BC₃²²⁺ as a chain with a short middle bond: a lower bound from the local energy, built term by term

An electron moves around these fixed nuclei, with positions (x, y, z) in bohr:
  1: charge 5 at (0, 0, −1.207)
  2: charge 6 at (0, 0, −0.427)
  3: charge 6 at (0, 0, 0.173)
  4: charge 6 at (0, 0, 0.953)
E is the ground-state energy. In atomic units, without the constant repulsion between the nuclei, H = −∇²/2 + V, where V is the sum over the nuclei of −(charge)/(distance from the nucleus). Write Δ for ∇².
A variational calculation with many Gaussians gives E ≈ −40.87 (computed). The task is to prove a lower bound without a basis set.

Terms that are alike share a coefficient, and are written as sums:
  Σ is over all the nuclei
  Σ_A is over nucleus 1
  Σ_B is over nucleus 2
  Σ_C is over nucleus 3
  Σ_D is over nucleus 4
  Σ_K is over the pair (2, 3), 0.60 apart
  Σ_L is over the pair (1, 2), 0.78 apart
  Σ_M is over the pair (3, 4), 0.78 apart
Inside a sum, a is the electron's distance from the first nucleus and b from the second. So |∇a| = 1 and Δa = 2/a, and c = ∇a·∇b is the cosine of the angle between the directions to the two nuclei. Also r² = x² + y² + z².

The local energy of φ = exp(−S) is
  W = Hφ/φ = V + ΔS/2 − |∇S|²/2.
For any state ψ, integration by parts gives ⟨ψ|H − W|ψ⟩ = ∫|∇ψ − ψ∇φ/φ|²/2 ≥ 0, so E ≥ inf W (Barta's inequality). Here S must be finite inside the region. It may have cusps, but no kink across a surface, which would add a delta function to W. W is concave in the coefficients of S, so optimizing them is a convex problem with one constraint for each configuration, and only a few constraints are active. Adding a multiple of f to S changes W at the rate Δf/2 − ∇S·∇f. It can raise the best bound by at most its coefficient times the sum of these rates, weighted by the active constraints' Lagrange multipliers. Limits are for ε → 0⁺. Where W diverges, the constraint is that its leading coefficient is not negative, and the rates are those of that coefficient. The rates use the printed coefficients. Multipliers and optimized values are only computed. The multipliers add up to 1, apart from those where W diverges, and negligible ones are left out. “Proved” means that W ≥ the bound was verified for all configurations by interval arithmetic on boxes, with 1/r as a coordinate far away, and with each pole bounded through its coefficient. Proved bounds are rounded down, and the gaps and their percentages come from the bounds and E as printed.

Start with S = α Σ_A(a) + β Σ_B(a) + γ Σ_C(a) + δ Σ_D(a), a product of orbitals on all the nuclei. W's poles at the nuclei must not be negative, so α ≥ 5, β ≥ 6, γ ≥ 6 and δ ≥ 6. But far away all the ∇a are parallel, so |∇S|² tends to at least 529, and the best bound is only −529/2. S needs each cusp only near its own nucleus.

Each new term comes from a scan of simple ones, with additive constants sized from the variational calculation. Every candidate in turn is added, with all the coefficients roughly optimized, and one is picked by how close its bound comes to the computed E, with a penalty for a long formula. The other candidates shown are sampled afterwards, favouring those that gain, but leaving out any that beat it or nearly tie. Pairs of the candidates shown are tried too, though some may be skipped. A pair is kept only if it looks clearly better than those tried that include the term picked and have no tiny coefficient. The search also tries dropping a term that it added earlier. These tries are reported only when they are adopted.

Round 1. About 280 candidates are tried for a term ηf, including these:
  f = Σ_K(ab/(a + b)), Δf = Σ_K(2a/(b(a + b)) + 2b/(a(a + b)) + 2c/(a + b) − 2a(2 + c)/(a + b)² − 2b(2 + c)/(a + b)² + 4ab(1 + c)/(a + b)³).
  f = Σ_L((a − b)²), Δf = Σ_L(12 − 4a/b − 4b/a − 4c).
  f = ln(Σ(exp(−8a))), for which, with m for the sum, ∇m = Σ((−8 exp(−8a))∇a), Δm = Σ((64 − 16/a) exp(−8a)) and Δf = Δm/m − |∇m|²/m².
  f = Σ_B(ln(0.2 + a²)), Δf = Σ_B(6/(0.2 + a²) − 4a²/(0.2 + a²)²).
  f = ln(Σ(exp(−5a))), for which, with m for the sum, ∇m = Σ((−5 exp(−5a))∇a), Δm = Σ((25 − 10/a) exp(−5a)) and Δf = Δm/m − |∇m|²/m².
With all the coefficients optimized again:
  f | best η | bound
  Σ_K(ab/(a + b)) | 11 | −76.1
  Σ_L((a − b)²) | −1.9 | −170.0
  ln(Σ(exp(−8a))) | −0.66 | −46.2
  Σ_B(ln(0.2 + a²)) | no gain (meaning under about 1% of what is left to gain)
  ln(Σ(exp(−5a))) | −1.2 | −41.9
Keep ln(Σ(exp(−5a))), so that S = α Σ_A(a) + β Σ_B(a) + γ Σ_C(a) + δ Σ_D(a) + η ln(Σ(exp(−5a))).
With η = −1.193, δ = 0.6, γ = 0.45, β = 0.5 and α = 0.5, E ≥ −41.92 is proved, which leaves a gap of 1.1 to the computed E.
At the optimum, the active constraints are:
  (1) (0.26, 0, −0.05), 0.34 from nucleus 3: multiplier 0.81
  (2) (0, 0, 0.236), 0.063 from nucleus 3: multiplier 0.14
  (3) (0, 0, −0.48), 0.053 from nucleus 2: multiplier 0.05

Round 2. About 280 candidates are tried for a term ζf, including these:
  f = 1/Σ(1/(0.1 + a)), for which, with m for the sum, ∇m = Σ((−1/(0.1 + a)²)∇a), Δm = Σ(2/(0.1 + a)³ − 2/(a(0.1 + a)²)) and Δf = 2|∇m|²/m³ − Δm/m².
  f = Σ_L((a − b)²/(a + b)²), Δf = Σ_L(4(a − b)/(a(a + b)²) − 4(a − b)/(b(a + b)²) + 4(1 − c)/(a + b)² − 4(a − b)²/(a(a + b)³) − 4(a − b)²/(b(a + b)³) + 12(1 + c)(a − b)²/(a + b)⁴).
  f = Σ_K(ln(0.2 + ab)), Δf = Σ_K(2a/(b(0.2 + ab)) + 2b/(a(0.2 + ab)) + 2c/(0.2 + ab) − a²/(0.2 + ab)² − b²/(0.2 + ab)² − 2abc/(0.2 + ab)²).
  f = ln(Σ_A(exp(−5a)) + Σ_B(exp(−5a)) + 5 Σ_C(exp(−5a)) + Σ_D(exp(−5a))).
With all the coefficients optimized again:
  f | rates at (1), (2), (3) | weighted sum | best ζ | bound
  1/Σ(1/(0.1 + a)) | −0.59, 3.2, 4.6 | 0.20 | 0.42 | −41.82
  Σ_L((a − b)²/(a + b)²) | 1.0, 1.5, −42 | −1.1 | −0.084 | −41.80
  Σ_K(ln(0.2 + ab)) | −3.1, 24, 33 | 2.5 | 0.10 | −41.71
  ln(Σ_A(exp(−5a)) + Σ_B(exp(−5a)) + 5 Σ_C(exp(−5a)) + Σ_D(exp(−5a))) | 8.4, −46, −42 | −1.7 | −0.14 | −41.65
Keep ln(Σ_A(exp(−5a)) + Σ_B(exp(−5a)) + 5 Σ_C(exp(−5a)) + Σ_D(exp(−5a))), so that S = α Σ_A(a) + β Σ_B(a) + γ Σ_C(a) + δ Σ_D(a) + η ln(Σ(exp(−5a))) + ζ ln(Σ_A(exp(−5a)) + Σ_B(exp(−5a)) + 5 Σ_C(exp(−5a)) + Σ_D(exp(−5a))).
With ζ = −0.14, η = −1.08, δ = 0.6, γ = 0.3, β = 0.42 and α = 0.58, E ≥ −41.68 is proved, which leaves a gap of 0.81.
At the optimum, the active constraints are:
  (1) (0.25, 0, −0.03), 0.32 from nucleus 3: multiplier 0.49
  (2) (0.19, 0, −0.4), 0.19 from nucleus 2: multiplier 0.36
  (3) (0, 0, 0.24), 0.067 from nucleus 3: multiplier 0.12
  (4) (0, 0, −0.46), 0.033 from nucleus 2: multiplier 0.03

Round 3. About 270 candidates are tried for a term κf, including these:
  f = Σ_K(1/(a + b)), Δf = Σ_K(−2/(a(a + b)²) − 2/(b(a + b)²) + 4(1 + c)/(a + b)³).
  f = Σ_K((a − b)²/(a + b)²), Δf = Σ_K(4(a − b)/(a(a + b)²) − 4(a − b)/(b(a + b)²) + 4(1 − c)/(a + b)² − 4(a − b)²/(a(a + b)³) − 4(a − b)²/(b(a + b)³) + 12(1 + c)(a − b)²/(a + b)⁴).
  f = Σ_D(1/(0.05 + a²)), Δf = Σ_D(8a²/(0.05 + a²)³ − 6/(0.05 + a²)²).
  f = Σ_M(ab/(a + b)), Δf = Σ_M(2a/(b(a + b)) + 2b/(a(a + b)) + 2c/(a + b) − 2a(2 + c)/(a + b)² − 2b(2 + c)/(a + b)² + 4ab(1 + c)/(a + b)³).
  f = ln(Σ_A(exp(−5a)) + 0.2 Σ_B(exp(−5a)) + Σ_C(exp(−5a)) + Σ_D(exp(−5a))).
The rates are left out, because not all their weighted sums are reliable.
With all the coefficients optimized again:
  f | best κ | bound
  Σ_K(1/(a + b)) | 0.031 | −41.54
  Σ_K((a − b)²/(a + b)²) | no gain
  Σ_D(1/(0.05 + a²)) | no gain
  Σ_M(ab/(a + b)) | −0.26 | −41.64
  ln(Σ_A(exp(−5a)) + 0.2 Σ_B(exp(−5a)) + Σ_C(exp(−5a)) + Σ_D(exp(−5a))) | 0.32 | −41.41
Keep ln(Σ_A(exp(−5a)) + 0.2 Σ_B(exp(−5a)) + Σ_C(exp(−5a)) + Σ_D(exp(−5a))), so that S = α Σ_A(a) + β Σ_B(a) + γ Σ_C(a) + δ Σ_D(a) + η ln(Σ(exp(−5a))) + ζ ln(Σ_A(exp(−5a)) + Σ_B(exp(−5a)) + 5 Σ_C(exp(−5a)) + Σ_D(exp(−5a))) + κ ln(Σ_A(exp(−5a)) + 0.2 Σ_B(exp(−5a)) + Σ_C(exp(−5a)) + Σ_D(exp(−5a))).
With κ = 0.3, ζ = −0.486, η = −1.033, δ = 0.6, γ = 0.26, β = 0.372 and α = 0.62, E ≥ −41.44 is proved, which leaves a gap of 0.57.
At the optimum, the active constraints are:
  (1) (0.25, 0, −0.02), 0.32 from nucleus 3: multiplier 0.43
  (2) (0.154, 0, −0.365), 0.17 from nucleus 2: multiplier 0.25
  (3) (0.25, 0, 0.21), 0.25 from nucleus 3: multiplier 0.14
  (4) (0.16, 0, −0.66), 0.28 from nucleus 2: multiplier 0.1
  (5) (0.001, 0, 0.225), 0.052 from nucleus 3: multiplier 0.08
  (6) (ε, 0, −0.427), on nucleus 2: εW → β − 4.67η − 3.94ζ − 3.69κ − 6 (to three digits), multiplier 0.57

Round 4. About 270 candidates are tried for a term νf, including these:
  f = z/(0.02 + r²), Δf = 8r²z/(0.02 + r²)³ − 10z/(0.02 + r²)².
  f = Σ_C(1/(0.2 + a²)), Δf = Σ_C(8a²/(0.2 + a²)³ − 6/(0.2 + a²)²).
  f = ln(0.05 + r²), Δf = 6/(0.05 + r²) − 4r²/(0.05 + r²)².
  f = Σ_L((a − b)³), Δf = Σ_L(−6a²/b + 30a + 6b²/a − 30b − 12ac + 12bc).
  f = Σ_M(1/(a² + b²)), Δf = Σ_M(−12/(a² + b²)² + 8a²/(a² + b²)³ + 8b²/(a² + b²)³ + 16abc/(a² + b²)³).
  f = Σ_L(ln(0.2 + (a − b)²)), Δf = Σ_L(4(a − b)/(a(0.2 + (a − b)²)) − 4(a − b)/(b(0.2 + (a − b)²)) + 4(1 − c)/(0.2 + (a − b)²) + 8(a − b)²(c − 1)/(0.2 + (a − b)²)²).
  f = Σ_K((a − b)²/(a + b)²).
With all the coefficients optimized again:
  f | rates at (1), (2), (3), (4), (5), (6) | weighted sum | best ν | bound
  z/(0.02 + r²) | 12, −0.57, 16, −7.7, −56, 0 | 2.0 | no gain
  Σ_C(1/(0.2 + a²)) | 14, 0.97, 17, 11, −55, 0 | 5.3 | 0.011 | −41.38
  ln(0.05 + r²) | −5.9, 1.9, −13, −12, −9.2, 0 | −5.8 | −0.012 | −41.35
  Σ_L((a − b)³) | 1.01, 0.179, 0.682, 4.65, −1.52, −1.83 | −0.13 | no gain
  Σ_M(1/(a² + b²)) | 6.1, 0.27, 5.6, 2.3, −40, 0 | 0.50 | no gain
  Σ_L(ln(0.2 + (a − b)²)) | 0.85, −3.1, 0.66, 20, −1.6, −1.9 | 0.47 | 0.37 | −41.33
  Σ_K((a − b)²/(a + b)²) | 5.0, 6.6, 5.6, 3.6, −41, −6.7 | −2.2 | −0.014 | −41.39
Keep Σ_L(ln(0.2 + (a − b)²)), so that S = α Σ_A(a) + β Σ_B(a) + γ Σ_C(a) + δ Σ_D(a) + η ln(Σ(exp(−5a))) + ζ ln(Σ_A(exp(−5a)) + Σ_B(exp(−5a)) + 5 Σ_C(exp(−5a)) + Σ_D(exp(−5a))) + κ ln(Σ_A(exp(−5a)) + 0.2 Σ_B(exp(−5a)) + Σ_C(exp(−5a)) + Σ_D(exp(−5a))) + ν Σ_L(ln(0.2 + (a − b)²)).
With ν = 0.37, κ = 0.57, ζ = −0.74, η = −1.042, δ = 0.6, γ = 0.265, β = 1.053 and α = −0.047, E ≥ −41.35 is proved, which leaves a gap of 0.48.

So far, S = −0.047 Σ_A(a) + 1.053 Σ_B(a) + 0.265 Σ_C(a) + 0.6 Σ_D(a) − 1.042 ln(Σ(exp(−5a))) − 0.74 ln(Σ_A(exp(−5a)) + Σ_B(exp(−5a)) + 5 Σ_C(exp(−5a)) + Σ_D(exp(−5a))) + 0.57 ln(Σ_A(exp(−5a)) + 0.2 Σ_B(exp(−5a)) + Σ_C(exp(−5a)) + Σ_D(exp(−5a))) + 0.37 Σ_L(ln(0.2 + (a − b)²))
gives E ≥ −41.35. The gap is 1.2% of the binding energy, −E.

The search went further. Those steps are left out, as each gained little or was not proved, but they did lead to a better bound. The best one proved is E ≥ −41.29, which leaves a gap of 0.42, and comes from
  S = −0.124 Σ_A(a) + 1.156 Σ_B(a) + 0.123 Σ_C(a) + 0.6 Σ_D(a) − 1.02 ln(Σ(exp(−5a))) − 0.75 ln(Σ_A(exp(−5a)) + Σ_B(exp(−5a)) + 5 Σ_C(exp(−5a)) + Σ_D(exp(−5a))) + 0.55 ln(Σ_A(exp(−5a)) + 0.2 Σ_B(exp(−5a)) + Σ_C(exp(−5a)) + Σ_D(exp(−5a))) + 0.38 Σ_L(ln(0.2 + (a − b)²)) − 0.08 Σ_K((a − b)³).